Choosing moments to bound the energy of a six-site piece of the triangular lattice in the Hubbard model

The sites, with one orbital each, lie on a triangular grid:

       1   2
 3   4   5   6

The eight nearest-neighbour bonds are 1–2, 3–4–5–6, 1–4, 1–5, 2–5 and 2–6. The Hamiltonian is H = −t Σ hᵢⱼ + Σ εᵢnᵢ + U Σ nᵢ↑nᵢ↓, where hᵢⱼ = Σσ (c†ᵢσ cⱼσ + h.c.) hops along a bond. Here t = −1 and U = 4, so energies are in units of |t|. The site energy εᵢ is −3 on site 3, and 0 elsewhere.

E₀ is the lowest energy of this finite lattice model with six electrons. Which of nine families of constraints raise a lower bound on it most cheaply?

Bounds are rounded outwards (lower ones down, upper ones up), and in the table of candidates, shares between 1.5% and 2% are rounded down. Unless stated otherwise, gaps and percentages come from the printed numbers.

The one-electron levels are −3.355, −1.579, −1.354, −0.392, 0.722 and 2.957, so six free electrons close a shell below a gap of 0.962, at a total of −12.58. With the interaction, the best determinant found, which breaks spin symmetry with |n↑ − n↓| up to 0.80, gives E₀ ≤ −6.2769, and a Lanczos vector of spin 0 over 400 determinants gives E₀ ≤ −7.0468. Their difference, 0.7699, serves as the correlation energy.

A ground state makes the matrix ⟨A†B⟩ positive semidefinite for A, B in any list of operators, and has ⟨A†(Σnᵢ − 6)⟩ = 0, so the least ⟨H⟩ under these conditions is a lower bound. The first list has 1, cᵢσ, nᵢ, nᵢ↑nᵢ↓, cᵢ↑cᵢ↓, the spins Sᵢ and their adjoints. Averaging over spin rotations leaves 117 unknown moments, and the bound is −10.4955. No state has the optimal moments found. They make site 4 empty, single and double with probabilities p₀ = 0.000, p₁ = 1.000 and p₂ = 0.000, for which Cauchy–Schwarz limits √(⟨h₁₄⟩² + ⟨h₃₄⟩² + ⟨h₄₅⟩²) to √(8p₁)(√p₀ + √p₂) = 0.00, yet they have √(0.921² + 1.416² + 0.827²) = 1.88.

At site 1 the equations of motion are
  [c₁↑, H] = c₂↑ + c₄↑ + c₅↑ + 4n₁↓c₁↑,
  [n₁↓c₁↑, H] = 4n₁↓c₁↑ + (n₁↓c₂↑ − S⁻₁c₂↓ + c†₂↓c₁↑c₁↓) + (n₁↓c₄↑ − S⁻₁c₄↓ + c†₄↓c₁↑c₁↓) + (n₁↓c₅↑ − S⁻₁c₅↓ + c†₅↓c₁↑c₁↓).
They suggest some of these nine candidates, each taken together with adjoints, spin-rotated images and i ↔ j:
- Hubbard operators: nᵢ↓cᵢ↑ on the 6 sites
- bond hops: c†ᵢσ cⱼσ′ on the 8 bonds
- spin-dressed electrons: Sᶻᵢcⱼ↑ + S⁻ᵢcⱼ↓ on the 8 bonds
- charge-dressed electrons: nᵢcⱼ↑ on the 8 bonds
- assisted hops: Σσ (nᵢ,−σ − ½)c†ᵢσ cⱼσ on the 8 bonds
- distant pair dressings: c†ₖ↓cᵢ↑cᵢ↓ on the 5 pairs i, k two bonds apart
- distant pairs: cᵢσ cₖσ′ on the 5 pairs i, k two bonds apart
- three-site density matrices: ρ ⪰ 0 on the 10 connected triples
- stationarity conditions: ⟨[H, A†B]⟩ = 0, true of any eigenstate, for A and B of the form cᵢ↑ or nᵢ↓cᵢ↑

Each round tries every candidate left. The table gives the share of the remaining gap that it closes, and in brackets the moments that it adds. Of those that close at least 2% and a third of the round's largest share, the best per added moment is kept. A row ends when its family is kept. We stop after six rounds. Figures for sets whose bounds aren't printed use unrounded values.

candidate | round 1 | round 2 | round 3 | round 4 | round 5 | round 6
Hubbard operators | 77% (45)
bond hops | 78% (186) | 25% (170) | 7% (131) | 1.8% (101) | 4% (95) | 5% (81)
spin-dressed electrons | 0% (184) | 71% (206)
charge-dressed electrons | 50% (174) | 17% (196) | 27% (282)
assisted hops | 47% (395) | 14% (366) | 1.5% (348) | 0.1% (272) | 1% (272) | 1% (250)
distant pair dressings | 7% (82) | 3% (112) | 7% (198) | 21% (283)
distant pairs | 8% (50) | 0% (40) | 3% (40) | 1% (40) | 1% (28) | 1% (21)
three-site density matrices | 76% (719) | 60% (680) | 41% (558) | 32% (444) | 29% (395) | 28% (373)
stationarity conditions | 0% (60) | 3% (43) | 4% (43) | 4% (43) | 11% (33)

round | added | moments | largest block | seconds for the kept set | E₀ ≥ | gap/correlation energy
1 | Hubbard operators | 162 | 12 | 0.04 | −7.8435 | 103%
2 | spin-dressed electrons | 368 | 28 | 0.2 | −7.2750 | 30%
3 | charge-dressed electrons | 650 | 44 | 0.5 | −7.2141 | 22%
4 | distant pair dressings | 933 | 54 | 1.1 | −7.1790 | 17%
5 | stationarity conditions | 966 | 54 | 1.1 | −7.1639 | 15%
6 | three-site density matrices | 1339 | 54 | 2.5 | −7.1309 | 11%

The spin-dressed electrons work together with the Hubbard operators: they raise the bound by under 0.001 in round 1, but by 0.5685 in round 2. Once the Hubbard operators are in, the gain from bond hops falls from 2.698 to 0.202. Leaving one family out of the final set multiplies its gap by 4.0 (Hubbard operators), 2.5 (spin-dressed electrons), 1.30 (charge-dressed electrons), 1.22 (distant pair dressings), 1.12 (stationarity conditions) and 1.39 (three-site density matrices).

Here are some uncertified moments of the optima found, beside the trial state's. Spin correlations are left out where the energy needn't fix them yet.

moment | round 1 | round 2 | round 6 | trial state
⟨n₁⟩ | 0.944 | 0.920 | 0.900 | 0.884
⟨n₂⟩ | 0.941 | 0.923 | 0.923 | 0.912
⟨n₃⟩ | 1.401 | 1.425 | 1.472 | 1.512
⟨n₄⟩ | 0.818 | 0.833 | 0.813 | 0.811
⟨n₅⟩ | 0.957 | 0.968 | 0.972 | 0.981
⟨n₁↑n₁↓⟩ | 0.049 | 0.067 | 0.066 | 0.066
⟨n₂↑n₂↓⟩ | 0.062 | 0.068 | 0.070 | 0.070
⟨n₃↑n₃↓⟩ | 0.413 | 0.436 | 0.483 | 0.523
⟨n₄↑n₄↓⟩ | 0.065 | 0.078 | 0.079 | 0.082
⟨n₅↑n₅↓⟩ | 0.075 | 0.109 | 0.110 | 0.121
⟨h₁₂⟩ | −0.789 | −0.977 | −1.076 | −1.134
⟨h₁₄⟩ | −0.730 | −0.689 | −0.690 | −0.702
⟨h₁₅⟩ | −0.611 | −0.432 | −0.295 | −0.229
⟨h₂₅⟩ | −0.617 | −0.467 | −0.474 | −0.489
⟨h₂₆⟩ | −0.878 | −0.632 | −0.472 | −0.341
⟨S₁·S₂⟩ | – | −0.338 | −0.387 | −0.415
⟨S₁·S₄⟩ | – | −0.096 | −0.074 | −0.077
⟨S₁·S₅⟩ | – | −0.062 | 0.014 | 0.035
⟨S₂·S₅⟩ | – | 0.010 | −0.008 | −0.027

The mean occupations per one-electron orbital, each rounded on its own, are:

level | round 1 | round 2 | round 6 | trial state
−3.355 | 1.774 | 1.769 | 1.800 | 1.823
−1.579 | 1.734 | 1.774 | 1.719 | 1.708
−1.354 | 1.398 | 1.525 | 1.589 | 1.661
−0.392 | 0.839 | 0.587 | 0.527 | 0.439
0.722 | 0.235 | 0.244 | 0.257 | 0.256
2.957 | 0.020 | 0.101 | 0.108 | 0.112

With the multipliers checked in interval arithmetic, the families kept give −7.1309 ≤ E₀ ≤ −7.0468. For other values of U, here is the bracket with the first list and Hubbard operators, and the share of it that one more family closes.

U | −8 | −2 | 1 | 2 | 8 | 16
E₀ ≤ | −32.045 | −16.612 | −10.875 | −9.387 | −5.144 | −4.121
E₀ ≥ | −32.574 | −16.807 | −10.957 | −9.678 | −6.169 | −4.850
bond hops | 28% | 31% | 35% | 33% | 27% | 26%
spin-dressed electrons | 20% | 49% | 78% | 78% | 75% | 83%
charge-dressed electrons | 74% | 60% | 44% | 32% | 19% | 18%
assisted hops | 26% | 1% | 0.2% | 3% | 21% | 32%
distant pair dressings | 3% | 9% | 10% | 6% | 1% | 0.1%
distant pairs | 0% | 0% | 0% | 0% | 0% | 0%
three-site density matrices | 76% | 57% | 47% | 56% | 59% | 65%
stationarity conditions | 2% | 2% | 3% | 5% | 0.1% | 0%